Bounds on ground-state correlations in the Emery model on the CuO₂ plane

Spin-½ holes move on an infinite two-dimensional lattice with sites A, B and C in each cell. A is copper, and the rest oxygen. Each cell's bonds, with the far end's cell offset in brackets, are A–B, A–C, B–A(1,0), C–A(0,1). Coordination numbers are 4 for A, and 2 for B and C.

  H = −Σ_bonds t T_ij + Σ_sites [U d_i + ε n_i],

with T_ij = Σ_σ (c†_iσ c_jσ + h.c.), n_i = n_i↑ + n_i↓ and d_i = n_i↑ n_i↓. Here t = 1; U = 8, ε = 0 on A; U = 3, ε = 1 on B and C. There are n = 1/3 holes per site, or 1 per cell, and e is the ground-state energy per site. What can be proved about ⟨n(B00)⟩ and ⟨d(B00)⟩ and about other local means, in any ground state averaged over the translations and point symmetries of H? Sites are named by position, so B10 is site B of cell (1,0).

Bounds and proved ranges are rounded outwards (lower ends down, upper ends up), and a tiny safety margin can shift even round values. Percentages and ratios come from the printed numbers.

Averaging also over spin rotations changes none of the means bounded here. The state's expectation values (moments) have the given density, and obey four more kinds of constraint. Minimizing and maximizing a mean over all symmetric moments that do so is a semidefinite program, whose dual certifies the range.

Positivity: ⟨O†O⟩ ≥ 0 for every O on one bond, and for all linear combinations of the following. Operators are taken from windows: those of radius 0 to 3, counted in bonds, around the site B00 hold 1, 3, 9 and 15 sites. The largest supplies c_i; b_i. That of radius 2 supplies S_i; {n_i, n_i²}; c_i c_i; c†_i c_j; c_i c_j; ñ_i c_j; S_i c_j; c†_i c_j c_j; S_i S_j. Here a pair i, j is a bond; ñ_i = n_i − 1; b_iσ = (2n_i,−σ − 1)c_iσ; S is the spin. Adjoints and all spin components are included. These involve 674 moments and give e ≥ −0.5871.

Energy: a ground state lies below every trial state. Uncorrelated sites, filled at random so as to minimize just the on-site terms, have energy 0. A Hartree–Fock state in a doubled cell (local spins up to 0.30, hardly any net spin) gives e ≤ −0.5247. Separate strips holding 15/16 of the bonds, in matrix-product states of bond dimension 50, give e ≤ −0.5020. So the moments' energy is held below −0.5247.

Stationarity: ⟨[H, O]⟩ = 0 for every number-conserving O. A search among O of low degree gave 24 independent equations with no new moments, raising the bound to −0.5860. Examples follow. We write P_ij = c†_i↑ c†_i↓ c_j↓ c_j↑ + h.c., X_ij = Σ_σ (c†_iσ c_jσ + h.c.) n_i,−σ, Y_ij = Σ_σ (c†_iσ c_jσ + h.c.)(n_i,−σ − n_j,−σ)², S_ij = ½ c†_i σ c_j + h.c. (σ being the Pauli matrices) and R_kij = c†_k↑ c†_k↓ (c_i↓ c_j↑ + c_j↓ c_i↑) + h.c.
O = Σ_σ c†_iσ c_jσ − h.c., with i = B10, j = A10, gives after merging equivalent terms
  −2⟨n(A10)⟩ + 2⟨n(B10)⟩ + ⟨T(A10,B10)⟩ − 8⟨X(A10,B10)⟩ + 3⟨X(B10,A10)⟩ + 2⟨T(B10,C10)⟩ − ⟨T(A10,A20)⟩ + ⟨T(B00,B10)⟩ = 0.
Without stationarity, the moments found at the lowest and highest ⟨n(B00)⟩ make it −0.92 and 1.14.
O = Σ_σ n_i,−σ c†_iσ c_jσ − h.c., with i = A10, j = B10, gives after merging equivalent terms
  4⟨d(A10)⟩ − ⟨n(A10) n(B10)⟩ + 4⟨S(A10)·S(B10)⟩ + 2⟨P(A10,B10)⟩ + 5.5⟨X(A10,B10)⟩ − 1.5⟨X(B10,A10)⟩ + 1.5⟨Y(A10,B10)⟩ + ⟨X(A10,A20)⟩ − ⟨n(A10) T(B10,C10)⟩ + 4⟨S(A10)·S(B10,C10)⟩ + 2⟨R(A10,B10,C10)⟩ − 0.5⟨n(A10) T(B00,B10)⟩ + 2⟨S(A10)·S(B00,B10)⟩ + ⟨R(A10,B00,B10)⟩ = 0.
Without stationarity, the moments found at the lowest and highest ⟨n(B00)⟩ make it 0.05 and −0.11.
O = Σ_σ n_i,−σ c†_iσ c_jσ − h.c., with i = B10, j = A10, gives after merging equivalent terms
  4⟨d(B10)⟩ − ⟨n(A10) n(B10)⟩ + 4⟨S(A10)·S(B10)⟩ + 2⟨P(A10,B10)⟩ − 4⟨X(A10,B10)⟩ + 4⟨Y(A10,B10)⟩ + 2⟨X(B10,C10)⟩ + ⟨X(B00,B10)⟩ − 0.5⟨n(B10) T(A10,A20)⟩ + 2⟨S(B10)·S(A10,A20)⟩ + ⟨R(B10,A10,A20)⟩ = 0.
Without stationarity, the moments found at the lowest and highest ⟨n(B00)⟩ make it −0.04 and 0.07.

Stability: the state is a ground state of H − μN for some chemical potential μ, so ⟨O†[H − μN, O]⟩ ≥ 0. This is imposed for linear combinations of one-site operators from the window of radius 2. Since μ is unknown, they have to conserve N. For Hermitian O it is the sum rule ⟨[O, [H, O]]⟩ ≥ 0:
  O = d(B00) gives 2⟨X(B00,A00)⟩ ≥ 0;
  O = n(B00) gives 2⟨T(A00,B00)⟩ ≥ 0.

The table has the proved ranges as constraints are added, and then as some are weakened again.
constraints | ⟨n(B00)⟩ | ⟨d(B00)⟩ | seconds
single bonds and energy | 0.048 to 0.389 | 0.0000 to 0.0546 | <0.1
positivity and energy | 0.118 to 0.314 | 0.0000 to 0.0310 | 2
+ stationarity | 0.170 to 0.262 | 0.0000 to 0.0186 | 3
+ stability | 0.170 to 0.262 | 0.0000 to 0.0186 | 2
no energy ceiling | 0.097 to 0.501 | 0.0000 to 0.2091 | 2
no energy ceiling and no stability | 0.030 to 0.501 | 0.0000 to 0.2246 | 2
For ⟨n(B00)⟩, stationarity narrows the range by 53%. With no ceiling it is 4.4 times as wide, and there stability cuts 14% of the range. For ⟨d(B00)⟩, stationarity narrows the range by 40%. With no ceiling it is 11 times as wide, and there stability cuts 6.9% of the range.

With all constraints, the proved ranges are these, beside uncertified values.
mean | bonds apart | proved range | best trial state
⟨n(B00)⟩ | 0 | 0.170 to 0.262 | 0.187
⟨n(A00)⟩ | 0 | 0.476 to 0.660 | 0.626
⟨d(B00)⟩ | 0 | 0.0000 to 0.0186 | 0.0088
⟨d(A00)⟩ | 0 | 0.000 to 0.028 | 0.007
⟨T(A00,B00)⟩ | 1 | 0.483 to 0.584 | 0.515
⟨T(B00,B10)⟩ | 2 | 0.058 to 0.452 | 0.205
⟨T(A00,A10)⟩ | 2 | 0.040 to 0.516 | 0.164
⟨T(B00,C00)⟩ | 2 | 0.093 to 0.376 | 0.202
⟨S(A00)·S(B00)⟩ | 1 | −0.064 to 0.015 | −0.019
⟨S(A00)·S(A10)⟩ | 2 | −0.325 to 0.213 | −0.093
⟨S(B00)·S(C00)⟩ | 2 | −0.075 to 0.065 | −0.003
⟨n(A00) n(B00)⟩ | 1 | 0.037 to 0.124 | 0.060
⟨n(A00) n(A10)⟩ | 2 | 0.109 to 0.490 | 0.388
⟨n(B00) n(C00)⟩ | 2 | 0.000 to 0.128 | 0.026
⟨n(B00) n(B10)⟩ | 2 | 0.000 to 0.141 | 0.026
⟨P(A00,B00)⟩ | 1 | −0.012 to 0.030 | 0.009

The sign of the spin correlation is left open for ⟨S(A00)·S(B00)⟩, ⟨S(A00)·S(A10)⟩ and ⟨S(B00)·S(C00)⟩. The ranges prove, for instance, ⟨n(A00)⟩ > ⟨n(B00)⟩. The energy itself is known to 12% of the 0.5247 gained over the uncorrelated sites: −0.5860 ≤ e ≤ −0.5247.